Casimir inequalities for a spin-(½, ½, ½, 1) Heisenberg strip with four sites, one pentagon and two hexagons per cell

Each cell n ∈ ℤ has spins aₙ, bₙ, cₙ and dₙ of lengths ½, ½, ½ and 1 (ħ = 1), and

H = Σₙ [4 (aₙ·cₙ + aₙ·dₙ + dₙ·cₙ₊₁) + 3 (bₙ·aₙ₊₁ + cₙ·bₙ₊₁ + bₙ·bₙ₊₁)].

Bound the ground-state energy per cell, e, in exact rationals by adding angular momenta.

Bounds and percentage ranges are rounded outwards (lower ends down, upper ends up), but a fraction's decimal after ≈ is rounded to the nearest. The gap and percentages come from the printed bounds.

Averaged over n, let x = ⟨aₙ·cₙ⟩, y = ⟨aₙ·dₙ + dₙ·cₙ₊₁⟩/2, z = ⟨bₙ·aₙ₊₁ + cₙ·bₙ₊₁⟩/2 and u = ⟨bₙ·bₙ₊₁⟩, so that e = 4x + 8y + 6z + 3u. A block here is two groups of spins, with one coupling inside each and one between them. The pairs in a group of total length A add up to [A(A + 1) − Σs(s + 1)]/2, and groups of lengths A ≥ B have a scalar product in [−B(A + 1), AB]. A block's lowest level, averaged over its images under the lattice's symmetries, is a linear inequality on the means, and a linear program combines these.

Single bonds give x ≥ −3/4, y ≥ −1, z ≥ −3/4 and u ≥ −3/4, so e ≥ −3 − 8 − 9/2 − 9/4 = −71/4 = −17.75.

Blocks of three spins:
- a₁·(c₁ + d₁) ≥ −½×(3/2 + 1), so x + y ≥ −5/4 (the last optimum had −7/4).
- a₂·(b₁ + d₂) ≥ −½×(3/2 + 1), so y + z ≥ −5/4 (was −7/4).
- b₂·(c₁ + a₃) ≥ −½×(1 + 1), so z ≥ −1/2 (was −3/4).
- b₂·(b₁ + b₃) ≥ −½×(1 + 1), so u ≥ −1/2 (was −3/4).
Then e = 4(x + y) + 4(y + z) + 2z + 3u ≥ −5 − 5 − 1 − 3/2 = −25/2 = −12.5. An optimal point is x = −1/2, y = −3/4, z = −1/2, u = −1/2.

Blocks of four spins:
- a₂·(b₁ + c₂ + d₂) ≥ −½×(2 + 1), so x + y + z ≥ −3/2 (was −7/4).
- b₂·(b₁ + c₁ + b₃) ≥ −½×(3/2 + 1), so z + 2u ≥ −5/4 (was −3/2).
Then e = (7/2)(x + y) + (1/2)(x + y + z) + 4(y + z) + (3/2)(z + 2u) ≥ −35/8 − 3/4 − 5 − 15/8 = −12. An optimal point is x = −1/4, y = −1, z = −1/4, u = −1/2. Such blocks of five or six gain nothing in x, y, z and u alone.

Bring in the uncoupled p = ⟨cₙ·dₙ + dₙ·aₙ₊₁⟩/2, q = ⟨aₙ·bₙ₊₁ + bₙ·cₙ₊₁⟩/2, r = ⟨bₙ·dₙ₊₁ + dₙ·bₙ₊₂⟩/2 and t = ⟨bₙ·bₙ₊₂⟩, which must cancel in the end:
- With b₁ + c₂ + d₂ of length 0, 1 or 2, 4 a₂·(b₁ + c₂ + d₂) + b₁·c₂ + b₁·d₂ + c₂·d₂ is at least 0 − 7/4 = −7/4, −4 − 3/4 = −19/4 or −6 + 5/4 = −19/4, so 4x + 4y + 4z + p + q + r ≥ −19/4.
- With b₁ + a₂ of length 0 or 1, −2 b₃·(b₁ + a₂) + b₁·a₂ is at least 0 − 3/4 = −3/4 or −1 + 1/4 = −3/4, so z − 2q − 2t ≥ −3/4.
- (b₁ + b₂ + b₃)² ≥ 3/4 (spin ½ or more) puts its three pairs' sum at or above (3/4 − 3×3/4)/2, so 2u + t ≥ −3/4.
- With b₁ + c₂ of length 0 or 1, −d₂·(b₁ + c₂) + b₁·c₂ is at least 0 − 3/4 = −3/4 or −1 + 1/4 = −3/4, so −p + q − r ≥ −3/4.
Then e = (x + y) + (3/4)(4x + 4y + 4z + p + q + r) + (7/4)y + (9/4)(y + z) + (3/4)(z − 2q − 2t) + (3/2)(2u + t) + (3/4)(−p + q − r) ≥ −5/4 − 57/16 − 7/4 − 45/16 − 9/16 − 9/8 − 9/16 = −93/8 = −11.625. An optimal point is x = −1/4, y = −1, z = −1/4, u = −3/8, p = 1/2, q = 1/4, r = 1/2, t = 0.

All two-group blocks of up to six among nine consecutive spins (ordered a₁, b₁, c₁, d₁, a₂, …), with 20 unknowns, give e ≥ −11.3965 from 13 inequalities, a separate certificate that is not printed. The uncoupled p, q, r and t were picked with hindsight, by trying subsets of the means in this program's certificate.

From above, take products of blocks in which two groups at full length are coupled to their least total spin. The projection theorem gives the moments, and a bond between blocks has their product. Periods of 1 and 2 cells were searched.
- Single spins, repeated every two cells: point a₁, b₂, c₂, d₂ up and b₁, c₁, d₁, a₂ down. Then x = −1/4, y = −1/2, z = (2×1/4 − 2×1/4)/4 = 0 and u = −1/4, so e ≤ −23/4 = −5.75.
- Pairs, repeated every two cells: couple b₁ with b₂ to a singlet, so that ⟨b₁·b₂⟩ = −3/4; couple d₁ with c₂ to total spin ½, pointing down, so that ⟨d₁·c₂⟩ = −1, ⟨dᶻ₁⟩ = −2/3 and ⟨cᶻ₂⟩ = 1/6; likewise d₂ with a₂, pointing up; point a₁ up and c₁ down. Then x = (−1/4 − 1/36)/2 = −5/36, y = (−2×1/3 − 2×1)/4 = −2/3, z = 0 and u = (−3/4 + 0)/2 = −3/8, so e ≤ −505/72 ≈ −7.0139.
- Up to five spins, repeated every two cells: couple a₁ + c₂ (spin 1) with d₁ to a singlet, so that, for example, ⟨a₁·d₁⟩ = −1; likewise a₂ + c₃ with d₂; couple b₁ with b₂ to a singlet, so that ⟨b₁·b₂⟩ = −3/4. Then x = 0, y = −1, z = 0 and u = (−3/4 + 0)/2 = −3/8, so e ≤ −73/8 = −9.125.

Numerically, locally translation-invariant density matrices on 10 spins certify e ≥ −10.448 (1 s for the best cluster tried), and a matrix-product state of bond dimension 32 certifies e ≤ −10.107 (3 s). The gap between the rational bounds −11.3965 (from all two-group blocks) and −73/8 is 2.27, about 22% of |e| ≈ 10.107. By the numerical bounds, the rational lower bound's own error is 41 to 57% of that gap.

The matrix-product state has x = −0.1851, y = −0.9145, z = −0.1561, u = −0.3716, p = 0.2315, q = 0.0332, r = 0.1863 and t = 0.1220 (uncertified). Its excess over −93/8 is the sum of each inequality's slack times its multiplier:

inequality | slack | multiplier | product
x + y ≥ −5/4 | 0.1504 | 1 | 0.1504
4x + 4y + 4z + p + q + r ≥ −19/4 | 0.1782 | 3/4 | 0.1337
y ≥ −1 | 0.0855 | 7/4 | 0.1496
y + z ≥ −5/4 | 0.1794 | 9/4 | 0.4037
z − 2q − 2t ≥ −3/4 | 0.2835 | 3/4 | 0.2126
2u + t ≥ −3/4 | 0.1288 | 3/2 | 0.1932
−p + q − r ≥ −3/4 | 0.3654 | 3/4 | 0.2741

These products, from the rounded means, add up to 1.5173.

With coupling J on the z and u bonds, e = 4x + 8y + 2Jz + Ju. Keep to coupled pairs. Other blocks then matter too:
- b₂·(b₁ + c₁ + a₃ + b₃) ≥ −½×(2 + 1), so z + u ≥ −3/4.

J | optimal x, y, z, u | e ≥
0 to 8 | −1/4, −1, −1/4, −1/2 | −9 − J
8 to 16 | −1/4, −3/4, −1/2, −1/4 | −7 − (5/4)J